Confining the equilibrium size of ¹Σ⁺ in two electrons on three charges 2/3 (line with spacings R and 2R)

Two electrons move in the continuum around fixed point charges: X(1), X(2) and X(3) lie on a line in that order, with spacings R and 2R. In atomic units Ĥ = h₁ + h₂ + 1/r₁₂ + C/R, with h = −∇²/2 − (2/3)/r_X(1) − (2/3)/r_X(2) − (2/3)/r_X(3). Here C/R is the centres' exact repulsion, so C is (4/9)/1 + (4/9)/2 + (4/9)/3 ≈ 0.815. The point group is C∞v, of whose rotations about the z axis only multiples of 45° are used to sort the states. E(R) is the lowest level in ¹Σ⁺ (totally symmetric). Where is its minimum, with the shape held fixed?

Bounds are rounded outwards (lower ones down, upper ones up), C is rounded down in the bound for small R, and each chord's constant term comes from its rounded slope. Gaps and percentages come from the printed numbers, and the gaps are rounded up.

At each size, h is replaced by certified lower bounds on its levels, and 1/r₁₂ by the smaller (Q r₁₂ Q)⁻¹ on a set Q of orbital pairs. That is Bazley's lower bound on E, and it also gives a ρ below the next level. A normalized ψ of K correlated Gaussians gives the upper bound λ, with residual r = (Ĥ − λ)ψ. For a shift c that makes Ĥ + c positive, (Ĥ − E)(Ĥ − ρ)/(Ĥ + c) ≥ 0. This weighted form of Temple's inequality puts E within the gap μ(ρ + c)/(ρ − λ) of λ, for a certified μ ≥ ⟨r|(Ĥ + c)⁻¹|r⟩, rounded up far enough to cover the rounding of λ. An uncertified scan with a small basis locates the well and guides the choice of sizes. At R = 1.23, where ρ = −0.455 and c = 2.228:

K | λ | weighted gap
8 | −0.675 | 0.0195·1.773/0.220 ≤ 0.158
16 | −0.6817 | 0.00510·1.773/0.2267 ≤ 0.0399
32 | −0.68349 | 0.00109·1.773/0.22849 ≤ 0.00846
64 | −0.683873 | 0.000128·1.773/0.228873 ≤ 0.000992
128 | −0.6839152 | 1.13×10⁻⁵·1.773/0.2289152 ≤ 0.0000876
256 | −0.68391871 | 1.27×10⁻⁶·1.773/0.22891871 ≤ 0.00000984

The well's lowest upper bound is U = −0.68391871, at R = 1.23. Other sizes, each with its own c, can do with fewer Gaussians where they lie well above that:

R | Bazley | ρ | K | λ | weighted gap | best lower bound L | seconds
0.6 | −0.5157 | −0.081 | 16 | −0.4940 | 0.00371·2.841/0.4130 ≤ 0.0256 | −0.5157 | 5.3
0.98 | −0.6845 | −0.371 | 64 | −0.669647 | 0.000119·2.008/0.298647 ≤ 0.000801 | −0.670448 | 7.4
1.15 | −0.6955 | −0.434 | 128 | −0.6827294 | 1.09×10⁻⁵·1.828/0.2487294 ≤ 0.0000802 | −0.6828096 | 12
1.205 | −0.6958 | −0.449 | 256 | −0.68379468 | 1.19×10⁻⁶·1.785/0.23479468 ≤ 0.00000905 | −0.68380373 | 25
1.222 | −0.6958 | −0.454 | 256 | −0.68390118 | 1.14×10⁻⁶·1.77/0.22990118 ≤ 0.00000878 | −0.68390996 | 24
1.23 | −0.6956 | −0.455 | 256 | −0.68391871 | 1.27×10⁻⁶·1.773/0.22891871 ≤ 0.00000984 | −0.68392855 | 25
1.245 | −0.6955 | −0.459 | 256 | −0.68389845 | 1.28×10⁻⁶·1.757/0.22489845 ≤ 0.00001000 | −0.68390845 | 35
1.265 | −0.6953 | −0.464 | 256 | −0.68376941 | 1.25×10⁻⁶·1.742/0.21976941 ≤ 0.00000991 | −0.68377932 | 30
1.33 | −0.6935 | −0.478 | 128 | −0.682638 | 1.25×10⁻⁵·1.68/0.204638 ≤ 0.000103 | −0.682741 | 12
1.55 | −0.6823 | −0.513 | 128 | −0.673348 | 1.41×10⁻⁵·1.552/0.160348 ≤ 0.000137 | −0.673485 | 11
2.4 | −0.6221 | −0.551 | 16 | −0.6155 | 0.00658·1.26/0.0645 ≤ 0.1286 | −0.6221 | 4.1
5 | −0.5299 | −0.481 | 8 | −0.5231 | 0.0115·1.147/0.0421 ≤ 0.3134 | −0.5299 | 4.1
11 | −0.4735 | −0.468 | 8 | −0.4702 | 0.00285·1.188/0.0022 ≤ 1.5390 | −0.4735 | 11

Scaling lengths by R turns R²Ĥ into a kinetic energy plus R times a fixed potential, so R²E is concave and lies above its chords. Between sizes a and b, R²(E − U) is therefore at least its own chord less |U|(R − a)(b − R). Give each size with L > U the reach w = R√((L − U)/|U|), rounded down. By Cauchy–Schwarz, E stays above U between two sizes whose reaches add up to more than the step between them:

R | L − U | w | w + next w, against the step
0.6 | 0.16821871 | 0.297 | 0.434 > 0.38
0.98 | 0.01347071 | 0.137 | 0.1833 > 0.17
1.15 | 0.00110911 | 0.0463 | 0.0619 > 0.055
1.205 | 0.00011498 | 0.0156 | 0.01997 > 0.017
1.222 | 0.00000875 | 0.00437 | —
1.23 | −0.00000984 | no reach | —
1.245 | 0.00001026 | 0.00482 | 0.02282 > 0.02
1.265 | 0.00013939 | 0.018 | 0.0731 > 0.065
1.33 | 0.00117771 | 0.0551 | 0.2461 > 0.22
1.55 | 0.01043371 | 0.191 | 0.912 > 0.85
2.4 | 0.06181871 | 0.721 | 3.091 > 2.6
5 | 0.15401871 | 2.37 | 8.47 > 6
11 | 0.21041871 | 6.1 | —

For small R, uniting the centres and dropping the electrons' repulsion (1s², charge 2) gives E ≥ −4 + 0.8148/R, which is at least 0.07 up to R = 0.2. Its reach there is 0.209, and 0.506 > 0.4 joins it to R = 0.6. For large R, the lowest level of h is above −0.3138 at R = 11 and never falls on stretching (Lieb and Simon), so from there on E ≥ −0.6276 > U. Over all R, then, E is lowest between R = 1.222 and 1.245 (±0.93%). The chords there, rounded down to R²E ≥ 1.03225377 − 1.68046283R and 1.04477923 − 1.69064613R, keep E above −0.6839296 and −0.6839446, so that minimum is in [−0.6839446, −0.68391871]. The minimum is between 0.23947426 and 0.2395002 below separated centres with one 1s electron on a charge 2/3 and one 1s electron on another charge 2/3 (−2/9 − 2/9 = −4/9), a depth known to ±0.0054%. Other ways of breaking up, or of changing shape, may lie lower. Bazley's bounds alone first exceed U at R = 0.6 and 1.55, going outwards.